How much charge puts NH⁷⁺'s 1sσ level at −28.125?

An electron in ℝ³ has H = −½Δ − λ(7/r_A + 1/r_B) in atomic units, with A and B fixed 0.2 apart. 1sσ is the lowest level with axial angular momentum 0. We enclose the coupling λ at which its energy is −28.125.

Bounds are rounded outwards (lower ones down, upper ones up), and the denominator ⟨P·WP⟩ is rounded down. Gaps come from the printed bounds.

Put ξ = (r_A+r_B)/0.2, η = (r_B−r_A)/0.2 and ψ = e^(−0.75ξ)P(ξ,η). Times 2r_Ar_B, the equation becomes LP = λWP, with W = 1.6ξ + 1.2η ≥ 0.4 and
LP = −(ξ²−1)(P_ξξ − 1.5P_ξ) − 2ξ(P_ξ − 0.75P) − (1−η²)(P_ηη − 0.5625P) + 2ηP_η.
L is symmetric for the weight e^(−1.5ξ), under which ξ and η are independent, with ⟨ξ⟩ = 5/3, ⟨ξ²⟩ = 29/9, ⟨η²⟩ = 1/3, ⟨η⁴⟩ = 1/5, ⟨η⁶⟩ = 1/7, ⟨η⁸⟩ = 1/9 and ⟨η¹⁰⟩ = 1/11.

λ is the lowest eigenvalue of this problem, and Temple's bound needs a floor ρ under the second. The values of 1/λ are the eigenvalues of the attraction relative to −½Δ + 28.125. For one charge Z they are (2/15)Z times 1 (once), 1/2, 1/3, …, from hydrogen's levels at m = 0. By Weyl's inequality, the sum's second is at most A's second plus B's first. So 1/λ₂ ≤ (14/15)(1/2) + (2/15)(1), and ρ = 5/3 will do. Adding the two top ones already gives λ ≥ 15/16.

L acts as
L(1) = 0.5625 + 1.5ξ − 0.5625η²,
L(η) = 2.5625η + 1.5ξη − 0.5625η³,
L(η²) = −2 + 6.5625η² + 1.5ξη² − 0.5625η⁴,
L(η³) = −6η + 12.5625η³ + 1.5ξη³ − 0.5625η⁵,
so P = 18 + 11η + 4η² + η³ has LP = 2.125 + 27ξ + 22.1875η + 16.5ξη + 16.125η² + 6ξη² + 6.375η³ + 1.5ξη³ − 2.25η⁴ − 0.5625η⁵ and WP = 28.8ξ + 21.6η + 17.6ξη + 13.2η² + 6.4ξη² + 4.8η³ + 1.6ξη³ + 1.2η⁴.
Then ⟨P·LP⟩/⟨P·WP⟩ ≈ 1291.319/1309.734, the mean, is between 0.98593 and 0.98594, so λ ≤ 0.98594. The residual f = LP − 0.99WP is
2.125 − 1.512ξ + 0.8035η − 0.924ξη + 3.057η² − 0.336ξη² + 1.623η³ − 0.084ξη³ − 3.438η⁴ − 0.5625η⁵.
Averaged over η, f² is about 6.9135 − 8.9867ξ + 2.9641ξ², and its exact coefficients give ⟨f²⟩ ≤ 1.49. The variance is at most ⟨f²/W⟩/⟨P·WP⟩, and W ≥ 0.4 puts that under 1.49/(0.4×1309.734) ≤ 0.00285. Temple's bound, mean − variance/(ρ − mean), is λ ≥ 0.98593 − 0.00285/(5/3 − 0.98594) ≥ 0.9817.

Goerisch's device recovers what W ≥ 0.4 wastes: for any polynomial w, ⟨f²/W⟩ ≤ 2⟨fw⟩ − ⟨Ww²⟩ + ⟨(f−Ww)²⟩/0.4. From 3.73 at w = 0, the best w of degrees (0,1) in ξ and η gives 2.71 (λ ≥ 0.98289), (1,2) gives 0.931 (λ ≥ 0.98488), (1,4) gives 0.774 (λ ≥ 0.98506), (2,6) gives 0.475 (λ ≥ 0.98539) and (4,8) gives 0.386 (λ ≥ 0.98549).

At w = 0, dropping any term but the 18 from 18 + 11η + 4η² + η³ leaves [0.11, 1.07] without 11η, [0.810, 0.994] without 4η² and [0.972, 0.987] without η³.

Lehmann's method maximizes Temple's bound over all P of given degrees in ξ and η, still with ρ = 5/3. The small w has the same degrees as P, and the large w, which the gap refers to, one more in ξ and two more in η. Each row raises whichever degree turns out to help more.
degrees | λ ≥ (small w) | λ ≥ (large w) | λ ≤ | gap/λ | time
(0,0) | 0.204 | 0.848 | 1.079 | 23% | 2 ms
(0,1) | 0.893 | 0.967 | 0.993 | 2.6% | 3 ms
(0,2) | 0.9776 | 0.9838 | 0.9862 | 0.24% | 5 ms
(0,3) | 0.98308 | 0.98518 | 0.98594 | 0.077% | 6 ms
(1,3) | 0.98531 | 0.98562 | 0.98577 | 0.015% | 20 ms
(2,3) | 0.985585 | 0.985697 | 0.985752 | 0.0056% | 40 ms
(2,4) | 0.985683 | 0.985726 | 0.985750 | 0.0024% | 60 ms
(3,4) | 0.9857325 | 0.9857425 | 0.9857484 | 0.00060% | 0.1 s
(4,4) | 0.9857431 | 0.9857463 | 0.9857483 | 0.00020% | 0.2 s

By scaling, charges 7 and 1 at the distance 0.2λ have the energy (−28.125)/λ². By the virial theorem, distance times energy falls as they part, so NH⁷⁺ at 0.2 has 1sσ below (−28.125)/0.985749 ≤ −28.53.